Raising a lower bound for paired electrons, a few operators at a time: one C–H σ bond and one C–S σ bond of the molecule CSC(C)F with its C1–S bond stretched to 4.35 Å

The molecule C₃H₇FS (SMILES CSC(C)F, with its heavy atoms numbered from the left), with its C1–S bond stretched from 1.81 to 4.35 Å. Bond lengths in Å: C1–H8 1.08. We keep 4 electrons in 4 localized RHF/6-31G orbitals, and freeze the other 46. Filled in the mean field: 1 = σ(C1–S), 2 = σ(C1–H8). Empty: 3 = σ*(C1–S), 4 = σ*(C1–H8).

We keep only the states in which every orbital is empty or holds a pair (seniority zero), so that each orbital is a pseudospin. Let b_p remove the pair from orbital p, and n_p = b_p†b_p. Operators on different orbitals commute, b_p b_p = 0 and b_p b_p† = 1 − n_p. Then H = Σ ε_p n_p + Σ_(p<q) [V_pq n_p n_q + K_pq (b_p†b_q + b_q†b_p)], where ε is the energy of a pair, V the repulsion of two pairs and K the exchange integral. It is defined by these rounded values, in millihartree, and any others are zero.
ε1 = −1730, ε2 = −3120, ε3 = −2071, ε4 = −1379
V12 = 869, V13 = 877, V14 = 846, V23 = 1479, V24 = 2233, V34 = 1433
K12 = 12, K13 = 151, K14 = 9, K23 = 30, K24 = 158, K34 = 21

E₀ is the lowest energy of this H for 2 pairs. Leaving out states can only raise the energy, so a lower bound for this H is not one for the whole active space. ⟨H⟩ is linear in the moments, the expectation values of normal-ordered products. As H is real, we can take the state to be real, so that a product and its adjoint have the same moment. Minimizing ⟨H⟩ over all values of the moments that meet a chosen set of necessary conditions is a semidefinite program, and gives a lower bound (the moment or sum-of-squares hierarchy, or bootstrap).

The conditions that we impose are:
- Products of occupations have the moments of some probability distribution over determinants with 2 pairs. Any other moment has the box bounds ±0.5.
- The square O†O has ⟨O†O⟩ ≥ 0 for every real combination O of the operators in a chosen basis, so that their moment matrix ⟨A†B⟩ is positive semidefinite. The basis can hold products of b, b† and n on up to two orbitals. The matrix has a block for each change in the number of pairs: b (with nb), b† (with nb†), b†b (with 1, n and nn), bb and b†b†. A moment enters the program when it first appears in H or in a condition, so a larger basis can bring new unknowns. So we test a candidate on the known part of its matrix, leaving out the operators whose products with it are new moments.

This H is small enough to diagonalize, so we do that first. To make a trial state, we take the main kets of the exact lowest state, and optimize and round their amplitudes. This trial state, which we don't normalize, gives an upper bound. Its kets list the orbitals that hold a pair.
ψ = 20|1 2⟩ − 9|2 3⟩ − 2|1 4⟩ + |3 4⟩
Its energy is U ≈ −4062.940, and its correlation energy, counted from its first ket, is 82. The orbitals hold 1.66, 1.98, 0.34 and 0.02 electrons. By the gap we mean U minus the lower bound, and by a gain or loss a rise or fall of the lower bound. We also use E₀ to judge our progress and decide when to stop.

We start with an empty basis. The bound is then −4362.0.

At each step we look for single operators or small groups that would rule out the current minimizer, and shortlist them, mainly by cheap estimates that use ψ. We try each candidate by solving again, and keep the one that raises the bound most per operator. Those that we show or work through are picked afterwards: the winner, and a sample that favours large gains and violations. Choices are made before rounding, and ties or very near ties are broken arbitrarily. Gains, losses and computed bounds follow from the rounded gaps, so a very small gain or loss shows as zero. Moments, matrix entries, weights and other diagnostics are each rounded from unrounded values, so they can disagree in the last digits, or show as zero when small. Numbers are computed in floating point unless they are called proved. Proved bounds are rounded outwards, and the windows between them come from the printed numbers, as do percentages. By the minimizer we mean the optimal moments, taken near their analytic centre if they aren't unique.

The dual solution is a certificate: it writes ⟨H⟩ as the bound plus nonnegative terms, such as weighted squares. A term's slack is its value in ψ, so the slacks add up to the gap and show where the bound, or ψ, falls short. In a tight certificate, an operator's square can therefore have a large weight only if the operator nearly annihilates ψ. A certificate's split into squares isn't unique, so squares that we quote in different places can come from different splits. In tables, O combines the new operators, and perhaps some already in the basis, so that its square has a negative average at the minimizer.

Step 1. The gap is 299.1. We try 22 candidates, and show 6.
Terms with most slack, taking at most one from each block: 316(0.5 + ⟨b2†b4⟩) has 126; 269⟨n2n3⟩ has 45; 302(0.5 + ⟨b1†b3⟩) has 38.
The off-diagonal moments that lower the minimizer's energy most, relative to ψ, are ⟨b2†b4⟩ = −0.5 (−0.10 in ψ; coefficient 316 in ⟨H⟩, counting every term with this moment), ⟨b1†b3⟩ = −0.5 (−0.37 in ψ; coefficient 302 in ⟨H⟩), ⟨b2†b3⟩ = −0.5 (0.00 in ψ; coefficient 60 in ⟨H⟩) and ⟨b3†b4⟩ = −0.5 (0.00 in ψ; coefficient 42 in ⟨H⟩).
add | O | ⟨O†O⟩ | in ψ | gain
1, b2†b4 | b2†b4 + 0.4 | −0.24 | 0.090 | 143.5
n2, b2†b4 | b2†b4 + 0.4 n2 | −0.24 | 0.088 | 143.6
b1, b3, b4 | b3 + b4 + 0.6 b1 | −1.8 | 0.03 | 113.3
b2, b4 | b4 + 0.4 b2 | −0.24 | 0.088 | 143.5
b1†, b2†, b3† | b1† + b2† + 0.6 b3† | −1.8 | 0.03 | 124.9
b4†, n4b2† | n4b2† + 0.4 b4† | −0.24 | 0.088 | 143.6
We keep n2 and b2†b4. To see why b2†b4 and n2 go together, note that b2†b4|1 4⟩ = n2|1 2⟩. These kets have amplitudes −2 and 20 in ψ, so they cancel in b2†b4 + 0.1 n2. Its square averages to 0.00002 in ψ, against 0.010 for b2†b4 alone. The new certificate has n2 in the square of b2†b4 + 0.09 n2, with weight 1732, and its cross terms with n2 supply all of the coefficient 316 of ⟨b2†b4⟩ in ⟨H⟩.

Step 2. The gap is 155.5. We try 22 candidates, and show 9.
Terms with most slack: 269⟨n2n3⟩ has 45; 302(0.5 + ⟨b1†b3⟩) has 38; 60(0.5 + ⟨b2†b3⟩) has 30.
Off the diagonal, the energy is lowered most by ⟨b1†b3⟩ = −0.5 (−0.37 in ψ; coefficient 302 in ⟨H⟩), ⟨b2†b3⟩ = −0.5 (0.00 in ψ; coefficient 60 in ⟨H⟩) and ⟨b3†b4⟩ = −0.5 (0.00 in ψ; coefficient 42 in ⟨H⟩).
The minimizer has ⟨b3†b4⟩ = −0.5 (0.00 in ψ; coefficient 42 in ⟨H⟩), ⟨n3⟩ = 0, ⟨n4⟩ = 0.01 and ⟨n3n4⟩ = 0. For O = n3b4† + n4b3†,
⟨O†O⟩ = [⟨n3⟩ − ⟨n3n4⟩] + [⟨n4⟩ − ⟨n3n4⟩] + 2⟨b3†b4⟩ = 0.00 + 0.01 − 1.00 = −0.99, against 0.17 in ψ.
Adding n3b4† and n4b3† would constrain ⟨b3†b4⟩, whose box-bound term has slack 21. They gain 21.0.
Other candidates:
add | O | ⟨O†O⟩ | in ψ | gain
n1, b1†b3 | b1†b3 + 0.4 n1 | −0.24 | 0.002 | 83.1
b3†b1, n3 | n3 + 0.4 b3†b1 | −0.24 | 0.002 | 83.1
b1, b3, b4 | b3 + b4 + 0.6 b1 | −1.8 | 0.03 | 113.0
b1†, b2†, b3† | b1† + b2† + 0.6 b3† | −1.8 | 0.03 | 120.7
b1†, n1b3† | b1† + 0.4 n1b3† | −0.24 | 0.002 | 83.1
b3†, n3b1† | n3b1† + 0.4 b3† | −0.24 | 0.002 | 83.1
n1b2†, n2b1† | n1b2† + n2b1† | −1.0 | 0.17 | 12.0
n1b3†, n3b1† | n3b1† + 0.4 n1b3† | −0.24 | 0.002 | 83.1
We keep n1 and b1†b3. Note that b1†b3|2 3⟩ = n1|1 2⟩. These kets have amplitudes −9 and 20 in ψ, so they cancel in b1†b3 + 0.45 n1. Its square averages to less than 0.0001 in ψ, against 0.17 for b1†b3 alone. The new certificate has n1 in the square of b1†b3 + 0.45 n1, with weight 337, and its cross terms with n1 supply all of the coefficient 302 of ⟨b1†b3⟩ in ⟨H⟩.

Step 3. The gap is 72.4. We try 22 candidates, and show 13.
Terms with most slack: 60(0.5 + ⟨b2†b3⟩) has 30; 42(0.5 + ⟨b3†b4⟩) has 21.
(a) The minimizer has ⟨b2†b3⟩ = −0.5 (0.00 in ψ; coefficient 60 in ⟨H⟩), ⟨n2⟩ = 0.99, ⟨n3⟩ = 0.17 and ⟨n2n3⟩ = 0.16. For O = b2†b3 + 0.4 n2,
⟨O†O⟩ = [⟨n3⟩ − ⟨n2n3⟩] + 0.16⟨n2⟩ + 0.8⟨b2†b3⟩ = 0.01 + 0.16 − 0.40 = −0.23, against 0.16 in ψ.
Adding b2†b3 would bring in the new moments ⟨n1b2†b3⟩, ⟨n3b1†b2⟩ and ⟨n2b3†b4⟩, and constrain ⟨b2†b3⟩ and ⟨b3†b4⟩, whose box-bound terms have slack 30 + 21 = 51. It gains 24.5.
(b) The minimizer has ⟨b1†b2⟩ = −0.5 (0.00 in ψ; coefficient 24 in ⟨H⟩), ⟨n1⟩ = 0.83 and ⟨n1n2⟩ = 0.83. For O = b2†b1 + 0.4 n2,
⟨O†O⟩ = [⟨n1⟩ − ⟨n1n2⟩] + 0.16⟨n2⟩ + 0.8⟨b1†b2⟩ = 0.00 + 0.16 − 0.40 = −0.24, against 0.17 in ψ.
Adding b2†b1 would bring in the new moment ⟨n2b1†b4⟩, and constrain ⟨b1†b2⟩ and ⟨b1†b4⟩, whose box-bound terms have slack 12 + 9 = 21. It gains 11.3.
(c) The minimizer has ⟨b3†b4⟩ = −0.5 (0.00 in ψ; coefficient 42 in ⟨H⟩), ⟨n4⟩ = 0.01 and ⟨b2†b4⟩ = −0.09. For O = b3 + b4 + 0.4 b2,
⟨O†O⟩ = ⟨n3⟩ + ⟨n4⟩ + 0.16⟨n2⟩ + 2⟨b3†b4⟩ + 0.8⟨b2†b3⟩ + 0.8⟨b2†b4⟩ = 0.17 + 0.01 + 0.16 − 1.00 − 0.40 − 0.07 = −1.13, against 0.26 in ψ.
Adding b2, b3 and b4 would constrain ⟨b2†b3⟩ and ⟨b3†b4⟩, whose box-bound terms have slack 30 + 21 = 51. They gain 26.5.
Gains from other candidates: the constant, b2†b3 and b3†b4 → 47.1; b1†b2 → 11.7; n3 and b3†b4 → 19.6; b4†b3 and n4 → 19.4; b3 and b4 → 19.4; b1†, b2† and b3† → 37.6; b2†, b3† and n2b1† → 37.7; b2†, n2b1† and n2b3† → 37.8; b3† and n3b2† → 24.5; n3b4† and n4b3† → 19.6.
We keep b2†b3.

Step 4. The gap is 47.9. We try 22 candidates, and show 12.
(a) The minimizer has ⟨n2b3†b4⟩ = −0.5 (0.00 in ψ; coefficient 0 in ⟨H⟩), ⟨n2⟩ = 0.99, ⟨n3⟩ = 0.17 and ⟨n3n4⟩ = 0.01. For O = b4†b3 + 0.5 n2,
⟨O†O⟩ = [⟨n3⟩ − ⟨n3n4⟩] + 0.25⟨n2⟩ + ⟨n2b3†b4⟩ = 0.160 + 0.248 − 0.500 = −0.092, against 0.41 in ψ.
Adding b4†b3 would bring in the new moments ⟨n1b3†b4⟩, ⟨n3b1†b4⟩ and ⟨n3b2†b4⟩, and constrain ⟨n2b3†b4⟩, whose box-bound term has slack 21.0. It gains 16.6.
(b) The minimizer has ⟨n4⟩ = 0.01. For O = b3†b4 + 0.4 n2,
⟨O†O⟩ = [⟨n4⟩ − ⟨n3n4⟩] + 0.16⟨n2⟩ + 0.8⟨n2b3†b4⟩ = 0.00 + 0.16 − 0.40 = −0.24, against 0.17 in ψ.
Adding b3†b4 would bring in the new moments ⟨n1b3†b4⟩ and ⟨n4b2†b3⟩, and constrain ⟨n2b3†b4⟩, whose box-bound term has slack 21.0. It gains 21.0.
(c) The minimizer has ⟨b1†b2⟩ = −0.5 (0.00 in ψ; coefficient 24 in ⟨H⟩), ⟨n1⟩ = 0.83 and ⟨n1n2⟩ = 0.83. For O = b1†b2 + 0.9 n1 − 0.6 n2,
⟨O†O⟩ = [⟨n2⟩ − ⟨n1n2⟩] + 0.81⟨n1⟩ + 0.36⟨n2⟩ + 1.8⟨b1†b2⟩ − 1.08⟨n1n2⟩ = 0.16 + 0.67 + 0.36 − 0.90 − 0.90 = −0.61, against 0.31 in ψ.
Adding b1†b2 would constrain ⟨b1†b2⟩, whose box-bound term has slack 12.0. It gains 12.2.
Gains from other candidates: b1†b4 → 8.5; b2†b1 → 12.0; n3 and b3†b4 → 22.0; b3†b4 and n2n3 → 21.2; b1, b4 and n2b3 → 30.2; b4 and n2b3 → 19.2; b4, n2b3 and n2b4 → 21.0; b2b3 and b2b4 → 21.0; b1†b3† and b2†b3† → 12.9.
We keep b3†b4.

Step 5. The gap is 26.89. We try 22 candidates, and show 7.
Terms with most slack: 24(0.5 + ⟨b1†b2⟩) has 12; 18(0.5 + ⟨b1†b4⟩) has 9; the square of b2†b3 + 0.85 b3†b4 + 0.22 b2†b4 + 0.13 n2 + … with weight 250 has 5.
(a) The minimizer has ⟨b1†b2⟩ = −0.5 (0.00 in ψ; coefficient 24 in ⟨H⟩), ⟨n1⟩ = 0.83, ⟨n2⟩ = 0.99 and ⟨n1n2⟩ = 0.83. For O = b2†b1 + 0.4 n2,
⟨O†O⟩ = [⟨n1⟩ − ⟨n1n2⟩] + 0.16⟨n2⟩ + 0.8⟨b1†b2⟩ = 0.00 + 0.16 − 0.40 = −0.24, against 0.17 in ψ.
Adding b2†b1 would bring in the new moments ⟨n2b1†b4⟩ and ⟨b1†b3†b2b4⟩, and constrain ⟨b1†b2⟩ and ⟨b1†b4⟩, whose box-bound terms have slack 12.0 + 9.0 = 21.0. It gains 11.89.
(b) For O = b1†b2 + 0.9 n1 − 0.6 n2,
⟨O†O⟩ = [⟨n2⟩ − ⟨n1n2⟩] + 0.81⟨n1⟩ + 0.36⟨n2⟩ + 1.8⟨b1†b2⟩ − 1.08⟨n1n2⟩ = 0.16 + 0.67 + 0.36 − 0.90 − 0.90 = −0.61, against 0.31 in ψ.
Adding b1†b2 would constrain ⟨b1†b2⟩, whose box-bound term has slack 12.0. It gains 14.80.
Gains from other candidates: b1† and n1b2† → 11.82; b1†, n1b2† and n1b3† → 13.62; b2† and n2b1† → 10.98; n1b2† and n2b1† → 11.83; b1†b3† and b2†b3† → 12.93.
We keep b1†b2. Note that b3†b4|1 4⟩ = b1†b2|2 3⟩. These kets have amplitudes −2 and −9 in ψ, so they cancel in b3†b4 − 0.22 b1†b2. Its square averages to 0.000001 in ψ, against 0.0082 for b3†b4 alone. The new certificate has b1†b2 in the square of b3†b4 + 0.38 b2†b3 − 0.22 b1†b2 − 0.13 n1 + …, with weight 430, and its cross terms with b1†b2 supply all of the coefficient 24 of ⟨b1†b2⟩ in ⟨H⟩.

Step 6. The gap is 12.09. We try 22 candidates, and show 9.
Terms with most slack: 18(0.5 + ⟨b1†b4⟩) has 9.0; the square of b2†b3 + 0.44 b3†b4 − 0.16 b2†b4 − 0.07 b1†b2 + … with weight 473 has 2.4.
(a) The minimizer has ⟨b1†b4⟩ = −0.5 (0.00 in ψ; coefficient 18 in ⟨H⟩), ⟨n1⟩ = 0.83, ⟨n4⟩ = 0.01 and ⟨n1n4⟩ = 0.01. For O = b1†b4 + 0.5 n1,
⟨O†O⟩ = [⟨n4⟩ − ⟨n1n4⟩] + 0.25⟨n1⟩ + ⟨b1†b4⟩ = 0.00 + 0.21 − 0.50 = −0.29, against 0.21 in ψ.
Adding b1†b4 would bring in 4 new moments, and constrain ⟨b1†b4⟩, whose box-bound term has slack 9.0. It gains 8.87.
(b) For O = n4b1† + 0.5 n1b4†,
⟨O†O⟩ = [⟨n4⟩ − ⟨n1n4⟩] + 0.25[⟨n1⟩ − ⟨n1n4⟩] + ⟨b1†b4⟩ = 0.00 + 0.21 − 0.50 = −0.29, against 0.21 in ψ.
Adding n1b4† and n4b1† would constrain ⟨b1†b4⟩, whose box-bound term has slack 9.0. They gain 8.10.
Gains from other candidates: the constant → 0.87; b2†b1 → 0.20; b4†b1 and n4 → 7.48; n1n3 → 1.81; b1 and b4 → 7.36; b1†, n1b3† and n1b4† → 8.35; b4† and n4b1† → 8.00.
We keep b1†b4. Note that b1†b4|3 4⟩ = b1†b2|2 3⟩. These kets have amplitudes 1 and −9 in ψ, so they cancel in b1†b4 + 0.11 b1†b2. Its square averages to less than 0.000001 in ψ, against 0.0021 for b1†b4 alone. The new certificate has b1†b4 in the square of b1†b4 + 0.14 b1†b2 + 0.05 b1†b3 + 0.04 n1, with weight 207, and its cross terms with b1†b4 supply all of the coefficient 18 of ⟨b1†b4⟩ in ⟨H⟩.

If a square averages to −v at the minimizer, forcing it up to zero should raise the bound by about kv²/2, where k is its stiffness. A new operator often gains more than that, since it allows other squares too. One extra solve gives the stiffness of every square: 1/k = gᵀ(∇²Φ)⁻¹g, where g is the gradient of that average with respect to the independent moments, and Φ = −μ Σ log det is the interior-point solver's barrier, summed over the blocks and scalar inequalities, at the central path's point with μ = gap/200. These estimates can be a poor guide, so we leave them out at steps where box bounds account for much of the gap, and out of a step's table, or its set of worked examples, if that has an estimate far above the gap.

Step 7. The gap is 3.22. We try 22 candidates, and show 11.
(a) The minimizer has ⟨b1†b2⟩ = −0.029 (0.000 in ψ; coefficient 24 in ⟨H⟩), ⟨n3b1†b2⟩ = 0.023 (0.000 in ψ; coefficient 0 in ⟨H⟩), ⟨n1⟩ = 0.830, ⟨n2⟩ = 0.99, ⟨n3⟩ = 0.170, ⟨n1n3⟩ = 0 and ⟨n2n3⟩ = 0.17. For O = b1†b3† + 0.9 b2†b3†,
⟨O†O⟩ = [1 − ⟨n1⟩ − ⟨n3⟩ + ⟨n1n3⟩] + 0.81[1 − ⟨n2⟩ − ⟨n3⟩ + ⟨n2n3⟩] + 1.8[⟨b1†b2⟩ − ⟨n3b1†b2⟩] = 0.000 + 0.008 − 0.094 = −0.086, against 0.0067 in ψ.
Adding b1†b3† and b2†b3† would give the enlarged matrix the lowest eigenvalue −0.049, whose eigenvector's square has stiffness 930, which suggests a gain of 1.1. They gain 0.67.
(b) The minimizer has ⟨n1b2†b3⟩ = −0.051 (0.00 in ψ; coefficient 0 in ⟨H⟩), ⟨n1n2⟩ = 0.82 and ⟨n1n3⟩ = 0. For O = b1b3 + 0.06 b1b2,
⟨O†O⟩ = ⟨n1n3⟩ + 0.0036⟨n1n2⟩ + 0.12⟨n1b2†b3⟩ = 0.0000 + 0.0030 − 0.0061 = −0.0031, against 0.0030 in ψ.
Adding b1b2 and b1b3 would give eigenvalue −0.0031 and stiffness 240000, so we expect 1.2. They gain 1.65.
(c) The minimizer has ⟨b1†b2⟩ = −0.029 (0.000 in ψ; coefficient 24 in ⟨H⟩) and ⟨b2†b3⟩ = −0.05 (0.00 in ψ; coefficient 60 in ⟨H⟩). For A = b2†b4†, B = b1†b4† and C = b3†b4†,
⟨A†A⟩ = 1 − ⟨n2⟩ − ⟨n4⟩ + ⟨n2n4⟩ = 0
⟨A†B⟩ = ⟨b1†b2⟩ − ⟨n4b1†b2⟩ = −0.031, ⟨B†B⟩ = 1 − ⟨n1⟩ − ⟨n4⟩ + ⟨n1n4⟩ = 0.17
⟨A†C⟩ = ⟨b2†b3⟩ − ⟨n4b2†b3⟩ = −0.05, ⟨B†C⟩ = ⟨b1†b3⟩ − ⟨n4b1†b3⟩ = −0.37, ⟨C†C⟩ = 1 − ⟨n3⟩ − ⟨n4⟩ + ⟨n3n4⟩ = 0.82
So O = A + 0.9B + 0.4C has ⟨O†O⟩ = −0.093, against less than 0.0001 in ψ.
Adding b1†b4†, b2†b4† and b3†b4† would give eigenvalue −0.049 and stiffness 1300, so we expect 1.6. They gain 2.52.
Gains from other candidates: the constant and b3†b2 → 1.38; b2†b1 → 0.38; b3†b1 → 0.31; b3†b2 → 1.26; n1n2 → 0.32; n1n3 → 2.52; n1b2 and n1b3 → 1.65; b2†b3† and b2†b4† → 1.55.
We keep n1n3. The new certificate has n1n3 in the square of n1n3 + 0.11 b3†b4 + 0.09 b1†b3 − 0.09 b2†b3 + …, with weight 936.

With 9 operators added, the bound is −4063.638 and the gap is 0.698. We stop here, because little is left to gain in this way.

Gains from completing one block: b†b → 0.094; b → 0.094; b† → 0.094; bb → 0.037; b†b† → 0.094.
Putting every allowed operator into the basis would leave a gap of 0.604.

To see which of the first 6 choices still matter, we take each out of the final basis in turn:
operators | gain when added | loss if removed now
n2, b2†b4 | 143.6 | 144.8
n1, b1†b3 | 83.1 | 107.8
b2†b3 | 24.5 | 29.6
b3†b4 | 21.0 | 21.47
b1†b2 | 14.80 | 17.67
b1†b4 | 8.87 | 9.58

For a proof in whole numbers, we take the conditions that we chose, and leave out operators or split blocks wherever that loses little. We then search for whole numbers near their sum-of-squares certificate for 4⟨H⟩, by lattice reduction and simulated annealing. Each Gram matrix Z below is given by its lower triangle. It is positive semidefinite, since in Gaussian elimination every pivot is positive, and so Σ Z_AB ⟨A†B⟩ ≥ 0.

b2†b4: 6189
n1n3: 0 4285
b1†b3: 152 −364 1304
b3†b4: 0 342 −579 732
b1†b4: 0 0 84 0 535
n1: 52 −117 604 −258 36 281
b2†b3: 0 −488 263 −181 0 114 131
n2: 580 −56 0 0 0 −3 6 56
b1†b2: −33 −263 114 −152 52 48 54 0 47
Pivots: 6189, 4285, 1269, 466, 527, 0.37, 20, 0.04, 0.83

Subtract the averages of all these from 4⟨H⟩. For example, these coefficients of 4⟨H⟩ split as follows:
⟨b1†b2⟩: 96 = 96 (b†b)
⟨b1†b3⟩: 1208 = 1208 (b†b)
⟨b1†b4⟩: 72 = 72 (b†b)
⟨b2†b3⟩: 240 = 240 (b†b)
⟨b2†b4⟩: 1264 = 1264 (b†b)
⟨b3†b4⟩: 168 = 168 (b†b)
The part of the remainder that has only occupations is −7201⟨n1⟩ − 12583⟨n2⟩ − 9719⟨n3⟩ − 12972⟨n4⟩ + 3529⟨n1n2⟩ + 761⟨n1n3⟩ + 3919⟨n1n4⟩ + 6047⟨n2n3⟩ + 15121⟨n2n4⟩ + 6464⟨n3n4⟩ + 112⟨n1n2n3⟩.
Its values on determinants are −16255 on n1n2, −16255 on n2n3, −16254 on n1n4, −16227 on n3n4, −16159 on n1n3 and −10434 on n2n4.
Every other moment cancels.
So E₀ ≥ −16255/4. The computed bound was −4063.638, so this shorter proof gives up 0.112.

With the trial state, we have proved −4063.750 ≤ E₀ ≤ −4062.940, a window of 0.810, or 1.0% of ψ's correlation energy. Our earlier diagonalization gave E₀ ≈ −4063.544, so the lower bound is off by 0.206 and the upper by 0.604.